Closed-walk bounds for the Γ-matrix Kitaev model on a four-coordinated trigonal net, K = (3, 3, 2)

Spins 3/2, each with five anticommuting Hermitian matrices Γ that square to 1, sit on an infinite four-coordinated trigonal net. Its 3D cell has twelve sites (A1 to A12), and A4(1,−1,−1) is A4 shifted by (1,−1,−1) cells. Each cell's 24 bonds form three symmetry classes:
class 1, K₁ = 3: A1–A2, A3–A4(1,−1,−1), A5–A6, A7–A8(−1,1,−1), A9–A11, A10–A12(0,−1,1) (making dimers)
class 2, K₂ = 3: A1–A12, A2–A10(−1,0,0), A3–A5, A4–A6, A7–A11, A8–A9 (making dimers)
class 3, K₃ = 2: A1–A3, A1–A3(0,1,0), A2–A4, A2–A4(0,−1,0), A5–A8, A5–A8(0,0,−1), A6–A7, A6–A7(0,0,1), A9–A10, A9–A10(−1,0,0), A11–A12, A11–A12(−1,0,0) (making chains)
A site uses a different Γ for each of its bonds in H = Σ K ΓᵢΓⱼ. Bound the ground-state energy per site, e, without assuming a flux sector.

Bounds are rounded outwards (lower ones down, upper ones up), and any percentage after “over” down. Gaps come from the printed bounds.

Kitaev's mapping turns H into free Majorana fermions with conserved bond signs uᵢⱼ = −uⱼᵢ = ±1. For the best signs, e = −⟨|ε|⟩/2, averaged over the eigenvalues ε of Mᵢⱼ = iKuᵢⱼ. Row sums show |ε| ≤ 10. The moments μₙ = ⟨εⁿ⟩ count closed walks, and odd loops cancel against their reverses. Let w₁, w₂, w₃ be the mean product of iu around these loops, from −1 (π flux) to 1:
w₁: A1–A2–A4–A6–A5–A3, six hexagons a cell
w₂: A9–A10–A9(1,0,0)–A11(1,0,0)–A12–A11, six hexagons a cell
w₃: A1–A3–A5–A6–A4–A2(0,1,0)–A1(0,1,0)–A3(0,1,0), twelve octagons a cell
With ΣK² = 26 at A1,
  μ₂ = 26
  μ₄ = 1158
  μ₆ = 60788 + 1944w₁ + 864w₂
  μ₈ = 3467782 + 290304w₁ + 140544w₂ + 20736w₃
  μ₁₀ = 208179036 + 30579120w₁ + 15743520w₂ + 4043520w₃ + 1046880v
where −1 ≤ v ≤ 1 averages the 72 further loops a cell that 10 steps can trace.

Cauchy–Schwarz gives e ≥ −√μ₂/2 ≥ −2.5496. An even polynomial that touches t = |ε| from above at 3 and 8 uses more:
  83520 + 13465t² − 170t⁴ + t⁶ − 63888t = (t − 3)²(t − 8)²(145 + 22t + t²) ≥ 0.
Averaging gives 63888⟨|ε|⟩ ≤ 297538 + 1944w₁ + 864w₂, which is at most 300346, at w₁ = 1 and w₂ = 1. So e ≥ −150173/63888 > −2.3506.

For a trial sector, take u = 1 along each bond as listed, but −1 on A7–A8(−1,1,−1), A2–A10(−1,0,0), A1–A3(0,1,0) and A2–A4(0,−1,0), repeated in every cell. Then w₁ = 1, w₂ = 1 and w₃ = 1, and this sector has μ₄ = 1158 and μ₆ = 63596. Hölder's inequality gives e ≤ −√(μ₂³/μ₄)/2 ≤ −1.9479, and polynomials under |ε| of degree 8, 12 and 32 give −2.1478, −2.2093 and −2.2595. An uncertified band sum is −2.2697.

Any even polynomial above |ε| on [0, 10] bounds e from below once every loop is given its worst flux. A linear program picks one of each degree, and Sturm's theorem checks it. The last two columns describe the uncertified optimum, and like the gap they use the loop relations.
degree | loop types | e ≥ | with loop relations | relative gap to −2.2595 | touches at t | w₁, w₂, w₃
2 | 0 | −2.5496 | −2.5496 | 13% | 5.1 | –
4 | 0 | −2.4332 | −2.4332 | 7.7% | 4.4, 10.0 | –
6 | 2 | −2.3451 | −2.3451 | 3.8% | 3.3, 7.6 | 1, 1
8 | 3 | −2.3292 | −2.3252 | 2.9% | 3.0, 7.1, 10.0 | 1, 1, 1
10 | 11 | −2.3098 | −2.3028 | 1.9% | 2.4, 5.9, 8.5 | 1, 1, 1
12 | 52 | −2.3078 | −2.2969 | 1.7% | 2.2, 5.6, 8.2, 10.0 | 1, 1, 1
14 | 261 | −2.3069 | −2.2875 | 1.2% | 1.9, 4.8, 7.1, 8.8 | 1, 1, 1
Loops of types 1 and 2 merge into one of type 3, whose sign is their product. That relation requires w₁ + w₂ − w₃ ≤ 1. Without the relations, the optimum at degree 8 has w₁ = 1, w₂ = 1 and w₃ = −1, which makes the left side 3.

The best lower bound is the table's entry for degree 14 with loop relations, from a separate polynomial that isn't printed. So −2.2875 ≤ e ≤ −2.2595. At degree 14 with the loop relations, w₁ ≤ −0.55 would force e ≥ −2.2591, so over 22% of those hexagons have zero flux. The 0.028 between the bounds is too wide for this energy argument to fix the sign of w₁, w₂ or w₃.